The two lowest ⁵S levels of Fe²²⁺, by Lehmann's method

Fe²²⁺ has four electrons around a clamped point nucleus of charge Z = 26. In the continuum, H = Σᵢ(pᵢ²/2 − 26/rᵢ) + Σᵢ<ⱼ 1/rᵢⱼ hartree. The sector ⁵S has spin 2, L = 0 and even parity, with multiplets at E₁ ≤ E₂ ≤ …. Enclose E₁ and E₂.

Bounds and ranges are rounded outwards (lower ends down, upper ends up), with c and η rounded up. Gaps and the last table's ranges come from the printed numbers.

For a large nuclear charge Z, first-order perturbation theory gives:
order as Z → ∞ | configuration | energy | at Z = 26
1 | 1s2s2p3p | −(29/36)Z² + 0.8278Z | −523.03
2 | 1s2s2p4p | −(25/32)Z² + 0.7139Z | −509.56
3 | 1s2s2p5p | −(77/100)Z² + 0.6565Z | −503.45

Lehmann's method needs a proved count of the ⁵S levels below some ρ. Bazley's inequality 1/r₁₂ ≥ P(P r₁₂ P)⁻¹P gives solvable Hamiltonians below H, where P projects on pairs from a set of hydrogenic and compact Slater-type orbitals. All omitted orbitals of each l are lowered to the first of them (marked ≥) and feel no repulsion, so the lowest state that uses one is infinitely degenerate, and caps every bound.
orbitals | states | cap (core + omitted orbitals) | E₁ ≥ | E₂ ≥ | E₃ ≥
no repulsion | – | – | −544.556 | −528.125 | −520.52
1s–2s, 2p–5p | 27 | ⁴P° + ≥6p at −504.064 | −525.970 | −512.107 | −505.854
1s–3s, 2p–6p + 5 compact | 579 | ⁴P° + ≥7p at −500.074 | −523.980 | −510.312 | −504.122
1s–3s, 2p–6p + 25 compact | 24345 | ⁴P° + ≥7p at −499.955 | −523.606 | −510.059 | −503.883
1s–5s, 2p–8p, 3d + 25 compact | 41971 | ⁴P° + ≥9p at −497.229 | −523.602 | −510.040 | −503.867

From above, 500 Gaussians exp(−Σ aᵢⱼ rᵢ·rⱼ), projected on ⁵S, give E₁ ≤ −523.5700 and E₂ ≤ −510.006. E₁ and E₂ are at least 13 apart; E₂ and E₃ are at least 6.1 apart. So exactly two levels lie below ρ = −503.867.

If (H − x)(H − ρ)/(H + c) is negative on a j-dimensional trial space, with H + c > 0, at least j levels lie between x and ρ. For normalized Ritz vectors ψᵢ with values Uᵢ, the inverse is needed only on Rᵢ = (H − Uᵢ)ψᵢ, and only from above (Goerisch). Split H into kinetic and potential energy, T + V. In this sector H ≥ −523.602, so a dilation gives 0.84T + V ≥ −523.602/0.84. Hence H + c ≥ 0.16(T + 40) for c = 630 ≥ 0.16 × 40 + 523.602/0.84. Heat kernels then give a matrix η ≥ ⟨Rᵢ,(T + 40)⁻¹Rⱼ⟩. As (ρ + c)/0.16 ≤ 789, level i loses about 789ηᵢᵢ/(ρ − Uᵢ) while that is well below the spacings. Otherwise a higher vector's loss can drag down the levels beneath it. The proved bounds solve the whole 2×2 problem, in ball arithmetic.
15 Gaussians (1.7 s):
  U₁ = −520.386, ‖R₁‖² = 84600, η₁₁ = 2.34, proved E₁ ≥ −609.6
  U₂ = −506.986, ‖R₂‖² = 86500, η₂₂ = 2.44, proved E₂ ≥ −575.6
50 Gaussians (7.3 s):
  U₁ = −523.381, ‖R₁‖² = 18300, η₁₁ = 0.132, proved E₁ ≥ −529.72
  U₂ = −509.737, ‖R₂‖² = 25400, η₂₂ = 0.178, proved E₂ ≥ −528.5
180 Gaussians (67 s):
  U₁ = −523.561, ‖R₁‖² = 8030, loss ≈ 789 × 0.00826/19.7 = 0.33, proved E₁ ≥ −523.892
  U₂ = −509.994, ‖R₂‖² = 7980, loss ≈ 789 × 0.0117/6.13 = 1.5, proved E₂ ≥ −511.48
500 Gaussians (560 s):
  U₁ = −523.5700, ‖R₁‖² = 1720, loss ≈ 789 × 9.76×10⁻⁴/19.7 = 0.039, proved E₁ ≥ −523.6092
  U₂ = −510.006, ‖R₂‖² = 2060, loss ≈ 789 × 0.00161/6.14 = 0.21, proved E₂ ≥ −510.213

Lower bounds with 500 Gaussians, and gaps relative to binding energies of about 30.5 and 17.0:
method | E₁ | E₂
comparison Hamiltonian | −523.602 (0.10%) | −510.040 (0.20%)
Lehmann without the weight 1/(H + c) | −846 (1100%) | −611 (594%)
one vector, ρ = the next comparison level | −523.6242 (0.18%) | −510.213 (1.2%)
one vector, ρ = the bound just proved for the level above | −523.6248 (0.18%) | −510.213 (1.2%)
both vectors together | −523.6092 (0.13%) | −510.213 (1.2%)
For E₁, moving ρ from −510.040 to −503.867 by including the higher vector narrows the gap by a factor of 1.4.

The ⁵S continuum starts at the lowest ⁴P° level of Fe²³⁺, which a separate calculation puts in [−493.036, −493.034]. The best enclosures follow, with each binding energy also written as 264.5/ν². The last two columns are the trial states', and uncertified.
i | Eᵢ | Eᵢ − E₁ | binding | ν | ⟨Σrᵢ⟩ | repulsion
1 | [−523.602, −523.5700] | 0 | [30.534, 30.568] | [2.9415, 2.9433] | 1.02 | 20.44
2 | [−510.040, −510.006] | [13.530, 13.596] | [16.970, 17.006] | [3.9437, 3.9480] | 1.47 | 17.67